Testing whether energies add for a quadratic-plus-quartic potential in five dimensions

(a) A particle in five dimensions has H = −∇² + V with V = r⁴/2 − r²/4 (ħ²/2m = 1). E₀ is its lowest energy with angular momentum ℓ = 2. Writing ψ = r²Yf(r), with Y a spherical harmonic, makes f a radial function in 9 dimensions, with ∇²f = f″ + 8f′/r and weight r⁸. Let e₁ and e₂ be the corresponding energies with V replaced by V₁ = r⁴/4 − r²/4 and by V₂ = r⁴/4. Prove or refute the claim E₀ ≥ e₁ + e₂.
(b) As in (a), with V = r⁴ − r²/4, V₁ = r⁴/2 − r²/4 and V₂ = r⁴/2.
(c) As in (a), with V = 4r⁴ − r²/4, V₁ = 2r⁴ − r²/4 and V₂ = 2r⁴.

Bounds are rounded outwards (lower ones down, upper ones up). Percentages and bounds on e₁ + e₂ come from the rounded numbers as printed.

(a) Adding the two Hamiltonians counts the kinetic energy twice, so the claim is not automatic. For real W(r), integrating ‖f′ + Wf‖² by parts gives H = A†A + U, with A = d/dr + W and U = V + div W − W², where div W = W′ + 8W/r (it is enough to treat f that vanish near r = 0). As A†A ≥ 0, H ≥ inf U, and a number lies under U if the difference can be written with no negative term.

For V₁. With W = ar, U = r⁴/4 − (a² + 1/4)r² + 9a, and inf U is largest near a = 1.25. For W = 4r/3,
  div W = 12 and W² = 16r²/9
  U = r⁴/4 − 73r²/36 + 12
  U − 63/8 = r⁴/4 − 73r²/36 + 33/8 = (1/4)(r² − 73/18)² + 17/1296 ≥ 0
so e₁ ≥ 63/8 > 7.87.

For V₂. With W = ar, U = r⁴/4 − a²r² + 9a, and inf U is largest near a = 1.31. For W = 4r/3,
  div W = 12 and W² = 16r²/9
  U = r⁴/4 − 16r²/9 + 12
  U − 53/6 = r⁴/4 − 16r²/9 + 19/6 = (1/4)(r² − 32/9)² + 1/162 ≥ 0
so e₂ ≥ 53/6 > 8.83.

For V. Take f = φ = r e^(−r²), so that f′/φ = 1/r − 2r. Averaging over the normalized φ², ⟨rⁿ⁺²⟩/⟨rⁿ⟩ = (n + 11)/4, so ⟨1/r²⟩ = 4/9, ⟨r²⟩ = 11/4 and ⟨r⁴⟩ = 143/16. Then
  kinetic = ⟨4r² − 4 + 1/r²⟩ = 11 − 4 + 4/9 = 67/9
  potential = ⟨r⁴/2 − r²/4⟩ = 143/32 − 11/16 = 121/32
and E₀ ≤ 67/9 + 121/32 = 3233/288 < 11.23.

So E₀ ≤ 11.23 < 16.70 ≤ e₁ + e₂, and the claim is false. Numerically (uncertified) e₁ ≈ 8.569, e₂ ≈ 9.401 and E₀ ≈ 11.190, so the sum is off by 61% of the height above the bottom of the well (11.2).

(b) For V₁. With W = ar, U = r⁴/2 − (a² + 1/4)r² + 9a, and inf U is largest near a = 1.60. For W = 3r/2,
  div W = 27/2 and W² = 9r²/4
  U = r⁴/2 − 5r²/2 + 27/2
  U − 83/8 = r⁴/2 − 5r²/2 + 25/8 = (1/2)(r² − 5/2)² ≥ 0
so e₁ ≥ 83/8 > 10.37.

For V₂. With W = ar, U = r⁴/2 − a²r² + 9a, and inf U is largest near a = 1.65. For W = 3r/2,
  div W = 27/2 and W² = 9r²/4
  U = r⁴/2 − 9r²/4 + 27/2
  U − 351/32 = r⁴/2 − 9r²/4 + 81/32 = (1/2)(r² − 9/4)² ≥ 0
so e₂ ≥ 351/32 > 10.96.

For V. Take f = φ = r² e^(−3r²/2), so that f′/φ = 2/r − 3r. Averaging over the normalized φ², ⟨rⁿ⁺²⟩/⟨rⁿ⟩ = (n + 13)/6, so ⟨1/r²⟩ = 6/11, ⟨r²⟩ = 13/6 and ⟨r⁴⟩ = 65/12. Then
  kinetic = ⟨9r² − 12 + 4/r²⟩ = 39/2 − 12 + 24/11 = 213/22
  potential = ⟨r⁴ − r²/4⟩ = 65/12 − 13/24 = 39/8
and E₀ ≤ 213/22 + 39/8 = 1281/88 < 14.56.

So E₀ ≤ 14.56 < 21.33 ≤ e₁ + e₂, and the claim is false. Numerically (uncertified) e₁ ≈ 11.190, e₂ ≈ 11.845 and E₀ ≈ 14.406, so the sum is off by 60% of the height above the bottom of the well (14.4).

(c) For V₁. With W = ar, U = 2r⁴ − (a² + 1/4)r² + 9a, and inf U is largest near a = 2.59. For W = 5r/2,
  div W = 45/2 and W² = 25r²/4
  U = 2r⁴ − 13r²/2 + 45/2
  U − 86/5 = 2r⁴ − 13r²/2 + 53/10 = 2(r² − 13/8)² + 3/160 ≥ 0
so e₁ ≥ 86/5 = 17.2.

For V₂. With W = ar, U = 2r⁴ − a²r² + 9a, and inf U is largest near a = 2.62. For W = 5r/2,
  div W = 45/2 and W² = 25r²/4
  U = 2r⁴ − 25r²/4 + 45/2
  U − 88/5 = 2r⁴ − 25r²/4 + 49/10 = 2(r² − 25/16)² + 11/640 ≥ 0
so e₂ ≥ 88/5 = 17.6.

For V. Take f = φ = r e^(−2r²), so that f′/φ = 1/r − 4r. Averaging over the normalized φ², ⟨rⁿ⁺²⟩/⟨rⁿ⟩ = (n + 11)/8, so ⟨1/r²⟩ = 8/9, ⟨r²⟩ = 11/8 and ⟨r⁴⟩ = 143/64. Then
  kinetic = ⟨16r² − 8 + 1/r²⟩ = 22 − 8 + 8/9 = 134/9
  potential = ⟨4r⁴ − r²/4⟩ = 143/16 − 11/32 = 275/32
and E₀ ≤ 134/9 + 275/32 = 6763/288 < 23.49.

So E₀ ≤ 23.49 < 34.80 ≤ e₁ + e₂, and the claim is false. Numerically (uncertified) e₁ ≈ 18.393, e₂ ≈ 18.802 and E₀ ≈ 23.365, so the sum is off by 59% of the height above the bottom of the well (23.4).